Sharing out the kinetic energy in H₆⁵⁺ as a piece of the simple cubic lattice

Nuclei 1–6, each of charge 1, are fixed at (0,0,0), (0,1,0), (0,1,1), (1,1,1), (1,2,1) and (2,2,1). An electron in ℝ³, at distances r₁, …, r₆ from them, has H = −½Δ − 1/r₁ − … − 1/r₆ in atomic units. How well do fragments of fewer than 6 nuclei bound its ground energy E from below?

Bounds are rounded outwards (lower ones down, upper ones up). Gaps, and the percentages of them closed, come from the printed bounds.

The point group is C₁, and no two sites are equivalent. The distances are
site | to 1 | to 2 | to 3 | to 4 | to 5 | to 6
1 | 0 | 1 | 1.41 | 1.73 | 2.45 | 3
2 | 1 | 0 | 1 | 1.41 | 1.73 | 2.45
3 | 1.41 | 1 | 0 | 1 | 1.41 | 2.24
4 | 1.73 | 1.41 | 1 | 0 | 1 | 1.41
5 | 2.45 | 1.73 | 1.41 | 1 | 0 | 1
6 | 3 | 2.45 | 2.24 | 1.41 | 1 | 0

If H is an average of Hamiltonians with charges on fewer sites, E is at least the average of their ground energies, since H's ground state is a trial state for each of these fragments. Single atoms do best with charge 6 each and the weights 1/6, 1/6, 1/6, 1/6, 1/6 and 1/6, which gives E ≥ −18. For more sites, a search with linear programs picks weights, and charges in steps of 0.5. Beyond pairs it skips some sets of sites, favouring the most spread out. Pairs are certified in spheroidal coordinates, larger fragments by Birman–Schwinger.

With nearest-neighbour pairs:
−½Δ − 3/r₁ − 3/r₂ (sites 1 apart) ≥ −8.199, weight 1/3
−½Δ − 3/r₃ − 3/r₄ (sites 1 apart) ≥ −8.199, weight 1/3
−½Δ − 3/r₅ − 3/r₆ (sites 1 apart) ≥ −8.199, weight 1/3
The charges add up: (1/3)(3) = 1 on {1}; (1/3)(3) = 1 on {2}; (1/3)(3) = 1 on {3}; (1/3)(3) = 1 on {4}; (1/3)(3) = 1 on {5}; (1/3)(3) = 1 on {6}. So E ≥ −(1/3)(8.199) − (1/3)(8.199) − (1/3)(8.199) ≥ −8.199.

With all pairs:
−½Δ − 3/r₁ − 3/r₅ (sites 2.45 apart) ≥ −5.764, weight 1/3
−½Δ − 3/r₂ − 3/r₄ (sites 1.41 apart) ≥ −6.981, weight 1/3
−½Δ − 3/r₃ − 3/r₆ (sites 2.24 apart) ≥ −5.905, weight 1/3
The charges add up: (1/3)(3) = 1 on {1}; (1/3)(3) = 1 on {2}; (1/3)(3) = 1 on {3}; (1/3)(3) = 1 on {4}; (1/3)(3) = 1 on {5}; (1/3)(3) = 1 on {6}. So E ≥ −(1/3)(5.764) − (1/3)(6.981) − (1/3)(5.905) ≥ −6.217.

With triples:
−½Δ − 2/r₁ − 2/r₃ − 2/r₅ (sites 1.41, 2.45, 1.41 apart) ≥ −5.040, weight 1/2
−½Δ − 2/r₂ − 2/r₄ − 2/r₆ (sites 1.41, 2.45, 1.41 apart) ≥ −5.040, weight 1/2
The charges add up: (1/2)(2) = 1 on {1}; (1/2)(2) = 1 on {2}; (1/2)(2) = 1 on {3}; (1/2)(2) = 1 on {4}; (1/2)(2) = 1 on {5}; (1/2)(2) = 1 on {6}. So E ≥ −(1/2)(5.040) − (1/2)(5.040) ≥ −5.040.

With quadruples:
−½Δ − 0.5/r₁ − 2/r₂ − 2/r₄ − 1.5/r₆ (sites 1, 1.73, 3, 1.41, 2.45, 1.41 apart) ≥ −5.015, weight 1/2
−½Δ − 1.5/r₁ − 2/r₃ − 2/r₅ − 0.5/r₆ (sites 1.41, 2.45, 3, 1.41, 2.24, 1 apart) ≥ −4.961, weight 1/2
The charges add up: (1/2)(0.5) + (1/2)(1.5) = 1 on {1}; (1/2)(2) = 1 on {2}; (1/2)(2) = 1 on {3}; (1/2)(2) = 1 on {4}; (1/2)(2) = 1 on {5}; (1/2)(1.5) + (1/2)(0.5) = 1 on {6}. So E ≥ −(1/2)(5.015) − (1/2)(4.961) ≥ −4.988.

All 6 nuclei together, with 8 Sturmian shells each, give −4.535 ≤ E ≤ −4.523 in 1.5 s. Gaps are measured from −4.523.
fragments | site sets tried | lower | gap/(−E) | previous gap closed | added time
atoms | 6 | −18 | 298% | – | –
nearest-neighbour pairs | 5 | −8.199 | 81% | 73% | 70 ms
all pairs | 15 | −6.217 | 37% | 54% | 0.2 s
triples | 9 | −5.040 | 11% | 69% | 8.3 s
quadruples | 6 | −4.988 | 10% | 10% | 21 s

By weight, the chosen pairs are 2.03 apart, against 1.62 over all 15 pairs. Searching again without one pair takes −6.217 to −6.390 for {3,6}, −6.252 for {1,5} and −6.252 for {2,4}. The pair bound lets each fragment choose its own state, with these uncertified moments:
state | ⟨−½Δ⟩ | ⟨1/r⟩ at 1 | ⟨1/r⟩ at 2 | ⟨1/r⟩ at 3 | ⟨1/r⟩ at 4 | ⟨1/r⟩ at 5 | ⟨1/r⟩ at 6
{1,5}, charges 3, 3 | 4.32 | 1.68 | – | – | – | 1.68 | –
{2,4}, charges 3, 3 | 3.93 | – | 1.82 | – | 1.82 | – | –
{3,6}, charges 3, 3 | 4.24 | – | – | 1.69 | – | – | 1.69
all 6 | 1.3 | 0.717 | 1.02 | 1.20 | 1.26 | 0.987 | 0.634
On average they pay 4.16 of kinetic energy for 10.4 of attraction, where the real state pays 1.3 for 5.8.

The nuclei repel by at least 10.58, so the −8.199 from nearest-neighbour pairs, unlike the atoms' bound, puts this geometry above −0.5, the energy of hydrogen and 5 distant bare nuclei.